Lower bounds from spin-reflection positivity for a C₁₂H₁₂ hydrocarbon with one hexagon in the Pariser–Parr–Pople model

The molecule is C₁₂H₁₂, with the SMILES C=CC=CC=C1C=CC(=C)C=C1. Its 12 carbons, numbered in that order, have one π orbital each, and the 12 bonds are 1–2–…–10, 11–12, 6–12 and 9–11. The Hamiltonian is H = −Σ tᵢⱼhᵢⱼ + U Σ nᵢ↑nᵢ↓ + Σ Vᵢⱼ(nᵢ − 1)(nⱼ − 1), where hᵢⱼ = Σσ (c†ᵢσ cⱼσ + h.c.) hops along a bond. The hopping tᵢⱼ is 2.2 eV on 2–3, 4–5, 6–7, 6–12, 8–9 and 9–11, and 2.6 eV on the other bonds, with U = 11.26 eV. The geometry is idealized as flat, with bonds of 1.4 Å, regular rings, radial bonds from the rings and 120° angles in the chains; 1–2–3–4, 2–3–4–5, 3–4–5–6 and 4–5–6–12 are trans. The last sum has each pair of atoms once. At r Å apart, Vᵢⱼ is Ohno's form U/√(1 + (Ur/14.4)²) rounded to 0.01 eV, which at the shortest distances gives 7.59 eV at 1.40 Å, 5.25 eV at 2.425 Å and 4.68 eV at 2.80 Å.

E(M) is the lowest energy of this finite lattice model with 12 π electrons and Sᶻ = M, that is, with total spin at least M. We certify these energies and the spin gap.

Bounds are rounded outwards (lower ones down, upper ones up), unless marked ≈. Differences and percentages come from the printed numbers, and errors marked < are rounded up.

Atoms 1, 3, 5, 7, 9 and 12 form one sublattice, against six in the other, and we start from half the difference, M = 0. Exchange particles and holes for the down spins, with a sign on one sublattice. A state becomes a 924×924 matrix W, indexed by the occupations a of six up electrons and b of six down holes. H acts as L(W) = TW + WT + D∘W, where T is the spinless hopping, ∘ multiplies entries, and D(a, b) = ½Σᵢⱼ Vᵢⱼ(aᵢ − bᵢ)(aⱼ − bⱼ) with Vᵢᵢ = 11.26 eV. Moving one electron from atom 1 to 2 costs D = 11.26 − 7.59 = 3.67 eV. The matrix V has no eigenvalue below 1.74 eV, so the cross term −a·Vb is minus a Gram matrix.

Replacing a Hermitian W by |W| can't raise that term and changes no other, so some lowest state has W₀ ⪰ 0 (Lieb). If W ≻ 0 and L(W) ⪰ eW, then E(0) tr(W₀W) = tr(W₀L(W)) ≥ e tr(W₀W). This matrix form of Barta's bound needs only 924×924 factorizations for 853,776 amplitudes. The Hückel levels are ±5.228, ±4.273, ±3.473, ±2.600, ±2.166 and ±0.707 eV. W = 1 has L(W) = 2T, so the lowest six give e ≈ 2×(−18.447) = −36.894 eV. The best determinant found gives −24.59140 eV and a converged Lanczos vector −26.43488 eV. Errors below are measured from the latter, as shares of the correlation energy between the two, 1.84348 eV.

The matrix exp(−βT) is a projected spin-density-wave state, and multiplying its entries by exp(−gD), a Jastrow factor, keeps it positive (β and g are in 1/eV). With tr W² = 1 and δ = 10⁻⁷ added to the diagonal, the largest e and the Rayleigh quotient bracket E(0) (a dash is below −100):

β | g = 0 | g = 0.02 | g = 0.05 | g = 0.07 | g = 0.1
0.3 | [−34.3, −23.6] | [−28.8, −23.3] | [−28.4, −22.6] | [−28.7, −22.0] | [−29.3, −20.9]
0.5 | [–, −25.1] | [−73, −25.4] | [−30.0, −25.51] | [−27.36, −25.3] | [−28.0, −24.8]
0.7 | [–, −25.0] | [–, −25.56] | [−45, −26.03] | [−29.6, −26.12] | [−28.0, −25.95]
1.5 | [–, −24.3] | [–, −25.0] | [−77, −25.86] | [−60, −26.14] | [−46, −26.25]
3 | [–, −24.0] | [–, −24.8] | [–, −25.68] | [–, −26.00] | [–, −26.16]
10 | [–, −23.9] | [–, −24.8] | [–, −25.66] | [–, −25.98] | [–, −26.14]

The best lower bound here, at β = 0.5 and g = 0.07, errs by 50%, and the best upper bound, at β = 1.5 and g = 0.1, by 10%. The latter state's own lower bound is worse than that of W = 1. Lanczos vectors grown from W = 1 needn't be positive, so δ is tuned for their lower bounds.

steps | least eigenvalue of W | δ | E(0) ≥ | error | E(0) ≤ | error
4 | −0.04 | 0.1 | −31.64 | 282% | −20.328 | 331%
8 | −0.01 | 0.1 | −27.95 | 82% | −25.780 | 36%
12 | −0.005 | 0.1 | −30.01 | 194% | −26.377 | 3.1%
16 | −0.0009 | 0.01 | −28.64 | 120% | −26.4292 | 0.31%
24 | −3×10⁻⁵ | 0.001 | −26.84 | 22% | −26.43487 | 0.00054%
32 | −10⁻⁶ | 10⁻⁵ | −26.4404 | 0.30% | −26.43488 | <0.0006%

After 91 Lanczos steps, W's eigenvalues begin 0.892, 0.282, 0.181, 0.142 and 0.128, and 40 of the 924 are below 10⁻⁷. With δ = 10⁻⁹ it proves −26.43489 ≤ E(0) ≤ −26.43488 eV, in 7.9 s. Other sectors go the same way.

M | size of W | free electrons | E(M) ≥ | E(M) ≤ | E(M) − E(M − 1)
0 | 924 | −36.894 | −26.4349 | −26.4348 | –
1 | 792 | −35.480 | −25.2924 | −25.2923 | [1.1424, 1.1426]
2 | 495 | −31.148 | −21.9185 | −21.9184 | [3.3738, 3.3740]
3 | 220 | −25.948 | −18.0634 | −18.0633 | [3.8550, 3.8552]
4 | 66 | −19.002 | −12.7566 | −12.7565 | [5.3067, 5.3069]
5 | 12 | −10.456 | −6.8787 | −6.8786 | [5.8778, 5.8780]
6 | 1 | 0.000 | 0.0000 | 0.0000 | [6.8786, 6.8787]

So the ground state is a singlet, and the lowest state of higher spin is 1.1424 to 1.1426 eV above it, against 1.414 eV for free electrons.